Delsarte–Yudin bounds for 38 axes on ℝP² with the frame potential (1 − r²)^(7/2)

N = 38 undirected axes in ℝ³ act as classical particles. Two at an angle θ have the distance r = sin θ. The energy E sums (1 − r²)^(7/2) over all 703 pairs, and E₀ is its minimum. Particles may coincide.

Bounds are rounded outwards (lower ones down, upper ones up). Gaps and the slack on the trial come from the printed bounds.

With t = cos²θ, a pair has f(t) = t^(7/2). The zonal polynomials of ℝP² are P₁ = (3t − 1)/2, P₂ = (35t² − 30t + 3)/8, P₃ = (231t³ − 315t² + 105t − 5)/16, P₄ = (6435t⁴ − 12012t³ + 6930t² − 1260t + 35)/128, P₅ = (46189t⁵ − 109395t⁴ + 90090t³ − 30030t² + 3465t − 63)/256, … By the addition theorem, each structure factor S_k = 1 + (1/19) Σ_pairs P_k(t) is a sum of squares. For h = Σ c_k P_k,
E = 722 c₀ − 19 h(1) + Σ_pairs (f − h) + 19 Σ_(k≥1) c_k S_k,
so E₀ ≥ 722 c₀ − 19 h(1) if h ≤ f and c₁, c₂, … ≥ 0. Numerically f = 0.125 + 0.438 P₁ + 0.328 P₂ + 0.102 P₃ + 0.00830 P₄ − 0.000570 P₅ + 0.000102 P₆ − (2.68×10⁻⁵) P₇ + … The negative P₅ term rules out h = f.

Linear programs find h, and interval arithmetic proves h ≤ f. The dual optimum (uncertified) gives a particle w partners at each contact point t, and its first negative S_k shows the least degree worth trying next.
degree | t (w) with w ≥ 0.01 | f(t) | lower bound | next S_k ≤ −0.002 (k ≤ 30) | seconds
1 | 0.315 (37) | 0.018 | 12.3 | S₂ = −13 | 0.05
2 | 0 (16.4), 0.566 (20.6) | 0, 0.136 | 53.3 | S₃ = −10 | 0.04
3 | 0.108 (23.9), 0.696 (13.1) | 0.0004, 0.281 | 69.89 | S₄ = −8.0 | 0.04
4 | 0.081 (21.1), 0.585 (14.4), 1 (1.5) | 0.0002, 0.153, 1 | 71.1151 | S₆ = −2.2 | 0.05
6 | 0 (2.3), 0.097 (19.1), 0.593 (14), 1 (1.5) | 0, 0.0003, 0.161, 1 | 71.1332 | S₇ = −1.1 | 0.05
8 | 0.053 (12.2), 0.137 (9.5), 0.596 (13.8), 1 (1.5) | 3×10⁻⁵, 0.001, 0.163, 1 | 71.1348 | S₁₂ = −0.024 | 0.06
12 | 0 (0.01), 0.054 (12.3), 0.138 (9.4), 0.596 (13.8), 1 (1.5) | 0, 4×10⁻⁵, 0.001, 0.163, 1 | 71.1348 | S₂₀ = −1.1 | 0.07
20 | 0.05 (10), 0.089 (4.2), 0.144 (7.5), 0.596 (13.8), 1 (1.5) | 3×10⁻⁵, 0.0002, 0.001, 0.163, 1 | 71.1349 | – | 0.08

The best of 300 descents puts the particles on 23 sites, to within r = 0.02: 15 sites holding 2 and 8 sites holding 1. Between sites t runs from 8×10⁻⁵ to 0.882. Its S_k start 2.6×10⁻⁶, 3.5×10⁻⁶, 2.1×10⁻⁵, 0.0028, 4.9, 0.82, 1.6. Its verified energy gives 71.1349 ≤ E₀ ≤ 71.1985. Random positions average 87.88, so the correlation energy (the amount that the upper bound saves) is 16.68. Relative to the correlation energy, the gap is 353% at degree 1, 107% at 2, 7.8% at 3, 0.50% at 4, 0.39% at 6, 0.38% at 8, 0.38% at 12 and 0.38% at 20.

A short certificate is exactly
h = 0.124829 + 0.43699 P₁ + 0.32776 P₂ + 0.10142 P₃ + 0.00855 P₄ + 0.00045 P₆,
with h ≤ f proved on 11 subintervals. It has h(1) = 0.999999 against f(1) = 1, so E₀ ≥ 71.1265. Its slack on the trial is 0.0720. From unrounded values, the S_k supply 10.5% of that, including S₆ (9.7%). The table shares out the rest, assigning the trial's pairs to the nearest local minimum of f − h.
t | P₁, P₂, P₃, P₄, P₆ | f | h | pairs | share of slack
0 | −0.5, 0.375, −0.313, 0.273, 0.226 | 0 | −0.000010 | 121 | 2.0%
0.098 | −0.353, 0.05, 0.155, −0.255, −0.154 | 0.000295 | 0.000286 | 296 | 12.7%
0.593 | 0.39, −0.31, −0.333, 0.122, 0.001 | 0.160580 | 0.160569 | 240 | 35.2%
1 | 1, 1, 1, 1, 1 | 1.000000 | 0.999999 | 46 | 39.6%

The same h gives E₀ ≥ 0.0624145N² − 0.4999995N for every N.
N | lower | trial's sites × occupancy | upper
36 | 62.8892 | 12×2 + 12×1 | 62.9496
37 | 66.9454 | 12×2 + 13×1 | 67.0130
38 | 71.1265 | 15×2 + 8×1 | 71.1985
39 | 75.4324 | 15×2 + 9×1 | 75.5100
40 | 79.8632 | 12×2 + 16×1 | 79.9444

Must particles come close? If all pairs have r ≥ r₀, h ≤ f is only needed there, and degree 30 gives E ≥ 71.1491 for r₀ = 0.1, E ≥ 71.1862 for r₀ = 0.2 and E ≥ 71.2167 for r₀ = 0.3. The last exceeds the upper bound, so every ground state has a pair with r < 0.3.